Second-order bounds on the number of promoted electrons in the pentadienyl radical

The pentadienyl radical, C₅H₇, is the planar all-trans zigzag CH₂–CH–CH–CH–CH₂, numbered 1 to 5 in that order. Its chain bonds lie in the yz plane at ±30° to +y, with the even atoms towards +z, and all its angles are 120°. Its bonds, and their symmetric copies, are C1–C2 = 1.37, C2–C3 = 1.42 and C–H = 1.09 Å. Ĥ is the Coulomb Hamiltonian of 5 π electrons (32 more are frozen) in 5 orbitals: π₁² π₂² π₃¹ of Hartree–Fock (ROHF) in cc-pVDZ, and the 2 virtual π combinations closest to the STO-3G space. Its rounded integrals define a finite-basis problem, not the continuum one. Energies are in Eh, with totals counted from E(ROHF) = −193.351 Eh. The spin-averaged Fock levels are π₁ −0.445 (25% each on C2 and C4), π₂ −0.360 (26% each on C1 and C5), π₃ −0.097 (57% on C3), π₄ 0.272 (26% each on C2 and C4) and π₅ 0.390 (25% each on C2 and C4). Percentages are uncertified weights of orbitals on atoms and, below, of vectors in excitations i → a of the ROHF determinant (only the largest are listed).

ψ is the lowest of 39 ²B₁ states (in C₂v), and A is the number of promoted electrons, the total occupation of the orbitals that ROHF leaves empty. Operators are projected on these states. Enclose ⟨A⟩ in ψ with a width quadratic in the error of the trial states φ: Ritz vectors in the Hartree–Fock determinant's Krylov spaces. A sharp floor under the second level may be used. Bounds are rounded outwards. Widths are taken from the printed bounds; other table entries, intermediate steps and diagnostics use unrounded values.

As exceptions, shares of the width and ratios quoted in the text come from the printed numbers. The bound s on the sine of φ's angle to ψ is rounded up.

The one-electron matrix of A has the rounded eigenvalues 0 (×3), 1 (×2). Filling the unrounded ones from either end with 3 up spins and 2 down spins gives A₋ = 0 ≤ A ≤ A₊ = 4. The second ²B₁ level (53% π₁ → π₃), rounded down, is β = 0.121. A verified Cholesky factorization of Ĥ − β plus a rank-one term proves that only ψ lies below it (this step needs the whole matrix, and is not timed below). Let E and a be the means in φ, r = (Ĥ − E)φ, σ = ‖r‖ and f = (A − a)φ. By Temple and Eckart, the sine of φ's angle to ψ is at most s = σ/√(σ² + (β − E)²).

For x ⊥ φ, subtracting [Ĥ, |x⟩⟨φ| − |φ⟩⟨x|] from A leaves ⟨A⟩ unchanged since ψ is an eigenstate (the hypervirial theorem). In φ, the mean becomes a′ = a − 2⟨r, x⟩ and the spread ρ = ‖f − Kx‖, where K is Ĥ − E projected off φ. Splitting ψ along and across φ then puts ⟨A⟩ between a′ ∓ 2sρ + s²(A∓ − a′ ∓ 2σ‖x‖), and solving Kx ≈ f removes the term linear in s.

Krylov 6 has E = −0.0619 and σ = 0.007704, so s = 0.007704/√(0.007704² + 0.1829²) ≈ 0.0421. It has a = 0.15327, ‖f‖ = 0.4786 and ⟨r, f⟩ = 0.000192. On f, K has mean 0.70074 and root mean square 0.73240, so the best multiple is x = (0.70074/0.73240²) f = 1.31 f, with ρ = 0.4786×√(1 − (0.70074/0.73240)²) ≈ 0.139. With x minimizing ρ among m vectors f, Kf, …:
m | ms | ρ | ‖x‖ | a′ | 2sρ | lower | upper
0 | – | 0.479 | 0 | 0.15327 | 0.0403 | 0.112 | 0.201
1 | 1 | 0.139 | 0.625 | 0.15277 | 0.0117 | 0.140 | 0.172
2 | 2 | 0.0628 | 0.753 | 0.15299 | 0.00528 | 0.147 | 0.166
4 | 3 | 0.0252 | 0.829 | 0.15288 | 0.00212 | 0.150 | 0.162
8 | 5 | 0.00105 | 0.874 | 0.15359 | 8.80×10⁻⁵ | 0.1532 | 0.1606
16 | 7 | 1.28×10⁻⁷ | 0.874 | 0.15359 | 1.08×10⁻⁸ | 0.1532 | 0.1605

At m = 8 the bounds are 0.15359 − 8.80×10⁻⁵ − 0.00177×(0.154 + 0.013) and 0.15359 + 8.80×10⁻⁵ + 0.00177×(3.846 + 0.013). The two terms in ρ are then 2.4% of the width, against 91% at m = 0. The last x is 35% π₂ → π₄, 12% π₂² → π₄² and 12% π₁ π₂ → π₄ π₅, and its largest contributions to a′ − a are −0.0021 (π₂ → π₄), 0.0010 (π₁ → π₃) and −0.00066 (π₁ π₂ → π₄ π₅).

Diagonalization gives 0.15369, from which these errors are counted. Each row uses the first m within 15% of its best width, and the last column divides its width by 0.154, the distance from ROHF's 0 to the uncertified true 0.154 (A₋ or A₊ marks a bound no better than that):
φ | dimension | σ | s | error of a | of the last a′ | width at m = 0 | m used | lower | upper | relative width
ROHF | 1 | 0.196 | 0.851 | −0.15 | −0.15 | 2.9 | 0 | A₋ | 2.9 | 19
Krylov 2 | 2 | 0.0765 | 0.402 | −0.037 | −0.022 | 1.2 | 2 | 0.04 | 0.81 | 5.0
Krylov 4 | 4 | 0.0199 | 0.109 | −0.0051 | −0.0022 | 0.26 | 8 | 0.149 | 0.198 | 0.32
Krylov 6 | 6 | 0.00770 | 0.0421 | −0.00042 | −9.9×10⁻⁵ | 0.089 | 8 | 0.1532 | 0.1606 | 0.048
Krylov 8 | 8 | 0.00120 | 0.00654 | 0.00013 | −2.2×10⁻⁶ | 0.014 | 16 | 0.15368 | 0.15386 | 0.0012

For ROHF the commutator gains less than 15%. From Krylov 2 to Krylov 8, s falls 61-fold, the plain width 86-fold and the corrected one 4300-fold. The largest changes of occupation from ROHF are π₁ −0.064, π₂ −0.094, π₃ +0.004, π₄ +0.095 and π₅ +0.059 (uncertified).

Changing C2–C3 from 1.42 Å, with new orbitals, Krylov 8 gives:
C2–C3 | ROHF | range | s | m | ρ | a′ | lower | upper
1.20 Å | 0 | [0, 4] | 0.0046 | 8 | 0.00068 | 0.136935 | 0.136925 | 0.137021
1.60 Å | 0 | [0, 4] | 0.0070 | 8 | 0.00066 | 0.15737 | 0.15735 | 0.15758
1.70 Å | 0 | [0, 4] | 0.0056 | 8 | 0.00048 | 0.15497 | 0.15496 | 0.15510

So ⟨A⟩ is higher at 1.60 Å than at any other value shown.